TE gap above band 1 of a centred rectangular photonic crystal of round holes, with plane group cm

Light in the plane of an infinite crystal obeys −∇·(∇H/ε) = (2πν)² H, for the field perpendicular to the plane, where ν is 1 over the vacuum wavelength. The cell is spanned by perpendicular vectors of lengths 1 and 1.5, with the extra translation (1/2, 1/2). With centres in fractional coordinates, ε = 1 in a disc of radius 0.14 centred at (0, 0.8); ε = 1 in a disc of radius 0.29 centred at (0, 0.4); and ε = 6 elsewhere. Bound max ν₁(k) and min ν₂(k) over the Brillouin zone.

Bounds, including that on |k|, are rounded outwards (lower ones down, upper ones up). So are the percentages that bound gap/midgap, which come from the printed bounds on ν.

Wave vectors are listed in the reciprocal basis, so exp(2πi G·r) is periodic for integers G = (h, j) with h + j even, and |G|² = h² + (4/9)j². The discs fill f = 2×π×0.14²/1.5 ≈ 0.08210 and 2×π×0.29²/1.5 ≈ 0.352277 of the cell. So 1/ε has mean 0.5286 and Fourier coefficients (5/6) × Σ f F S, where F = 2J₁(x)/x at x = 2π|G| × radius, and S is the mean of exp(−2πi G·r) over the centres. These are the first few, with each entry calculated from unrounded values:

G | G² | x | F | S | coefficient
(1, 1) | 13/9 | 1.06, 2.19 | 0.867, 0.509 | 0.309 + 0.951i, −0.809 − 0.588i | −0.1026 − 0.0314i
(0, 2) | 16/9 | 1.17, 2.43 | 0.838, 0.423 | −0.809 + 0.588i, 0.309 + 0.951i | −0.0080 + 0.1518i
(2, 0) | 4 | 1.76, 3.64 | 0.660, 0.042 | 1, 1 | 0.0576
(1, 3) | 5 | 1.97, 4.07 | 0.588, −0.046 | −0.809 − 0.588i, 0.309 − 0.951i | −0.0367 − 0.0108i
(2, 2) | 52/9 | 2.11, 4.38 | 0.536, −0.090 | −0.809 + 0.588i, 0.309 + 0.951i | −0.0378 − 0.0035i
(0, 4) | 64/9 | 2.35, 4.86 | 0.453, −0.127 | 0.309 − 0.951i, −0.809 + 0.588i | 0.0397 − 0.0514i
(3, 1) | 85/9 | 2.70, 5.60 | 0.326, −0.119 | 0.309 + 0.951i, −0.809 − 0.588i | 0.0353 + 0.0418i

Write [g] for a function's matrix in the kept plane waves. Ritz's method, with [1/ε], gives upper bounds. By Cauchy–Schwarz, multiplication by a positive g is at least the operator that is [1/g]⁻¹ on those waves and 0 on the rest. Apply that to g = 1/ε − 1/c, with a constant c > 6. The omitted waves then decouple and see ε = c. So replacing [1/ε] by 1/c + [1/g]⁻¹ gives lower bounds, so long as each omitted wave has |k + G|² ≥ cν².

For example, at k = (1/2, 1/2) keep the two waves with |k + G|² = 13/36, the next having 1.25. The better standing wave puts 0.43438 − 0.12874 of its squared gradient in the discs, so ν₁² ≤ (13/36)×(0.30564/1 + 0.69436/6), or ν₁ ≤ 0.391. For ν = 0.273, c ≈ 16.772, and the replacement's smaller eigenvalue is 1/c + 1/(0.30564×1.06340 + 0.69436×9.34200) ≈ 0.20643, at least ν²/|k|² ≈ 0.20639. So ν₁ ≥ 0.273 there.

Symmetry and time reversal leave 1/4 of the zone, a quadrilateral with corners Γ = (0, 0), (0, 1), (13/18, 0) and (5/18, 1). There |k| ≤ 0.723, so c = (least omitted |G| − 0.723)²/0.63², rounded down, serves up to ν = 0.63. The usual inverse rule, [ε]⁻¹, is the limit c → ∞, which has no such guarantee. Where a coarse search puts the edges:

waves | next G² | c | ν₁ at (13/18, 0) | ν₂ at (1/2, 1/2) | ν₂ by the inverse rule | time
19 | 85/9 | 13.9 | [0.334, 0.391] | [0.367, 0.436] | 0.379 | 4 ms
63 | 256/9 | 53.5 | [0.344, 0.366] | [0.381, 0.411] | 0.383 | 9 ms
201 | 85 | 181 | [0.3461, 0.3556] | [0.384, 0.399] | 0.385 | 85 ms
597 | 256 | 588 | [0.3466, 0.3520] | [0.3860, 0.3938] | 0.386 | 1.6 s

With 597 waves, the symmetry points and corners have:

k | vacuum ν² | ν₁ | ν₂
Γ | 0, 13/9 (×4) | [0.000, 0.001] | [0.587, 0.597]
(1/2, 1/2) | 13/36 (×2) | [0.301, 0.308] | [0.386, 0.394]
(0, 1) | 4/9 (×2) | [0.316, 0.321] | [0.443, 0.453]
(13/18, 0) | 0.52 (×3) | [0.346, 0.352] | [0.423, 0.433]

The quadratic form is convex in k. So on a triangle, the top Ritz value in the centre's lowest state is greatest at a corner, and bounds ν₁ from above. Five triangles give ν₁ ≤ 0.420:

corners | its ν there
Γ, (0, 1), (5/18, 1) | 0.254, 0.381, 0.420
Γ, (13/36, 0), (1/2, 1/2) | 0.142, 0.219, 0.372
Γ, (1/2, 1/2), (5/36, 1/2) | 0.146, 0.372, 0.213
(5/36, 1/2), (1/2, 1/2), (5/18, 1) | 0.246, 0.351, 0.406
(13/36, 0), (13/18, 0), (1/2, 1/2) | 0.256, 0.414, 0.348

For ν₂, take the lower-bound form, replace it by its tangent in k at the centre, and add a large penalty, of rank one, on its own lowest state there. The least eigenvalue is then at most ν₂², and concave in k, so it's least at a corner. Five triangles give ν₂ ≥ 0.321:

corners | its ν there
Γ, (0, 1), (5/18, 1) | 0.490, 0.382, 0.352
Γ, (13/36, 0), (1/4, 1/4) | 0.573, 0.492, 0.499
Γ, (1/2, 1/2), (5/18, 1) | 0.508, 0.321, 0.331
(1/4, 1/4), (13/36, 0), (1/2, 1/2) | 0.498, 0.493, 0.331
(13/36, 0), (13/18, 0), (1/2, 1/2) | 0.480, 0.350, 0.342

Now bisect the worst cell repeatedly, each half keeping its parent's bound if that is better.

triangles | max ν₁ ≤ | min ν₂ ≥ | gap/midgap ≥ | time
2 + 2 | 0.464 | 0.145 | not proved | 2.5 s
5 + 5 | 0.420 | 0.321 | not proved | 8.8 s
20 + 20 | 0.372 | 0.365 | not proved | 34 s
80 + 80 | 0.354 | 0.385 | 8.3% | 130 s
80 + 240 | 0.354 | 0.386 | 8.6% | 310 s

So 0.354 < ν < 0.386 has no TE mode. Conversely ν₁ ≥ 0.3466 at (13/18, 0) and ν₂ ≤ 0.3938 at (1/2, 1/2), which encloses both edges and limits the ratio to 12.8%. Before rounding, the cutoff's uncertainty in those two levels makes up 89% of the enclosures' combined width. The Ritz states of ν₁ at (7/24, 31/32) and ν₂ at (1/2, 1/2) hold 87% and 59% of their electric energy where ε = 6.

TM modes fill this gap: band 2 runs from below 0.322 at (1/2, 1/2) to above 0.523 at Γ.

With 299 waves and other sizes:

radius | max ν₁ | min ν₂
0.125, 0.275 | [0.334, 0.343] | [0.365, 0.378]
0.135, 0.285 | [0.342, 0.351] | [0.377, 0.390]
0.145, 0.295 | [0.350, 0.362] | [0.389, 0.404]
0.155, 0.305 | [0.361, 0.375] | [0.403, 0.420]

Raising ε anywhere lowers every frequency, so 0.362 < ν < 0.377 stays free of TE modes even if each radius errs independently by up to 0.005.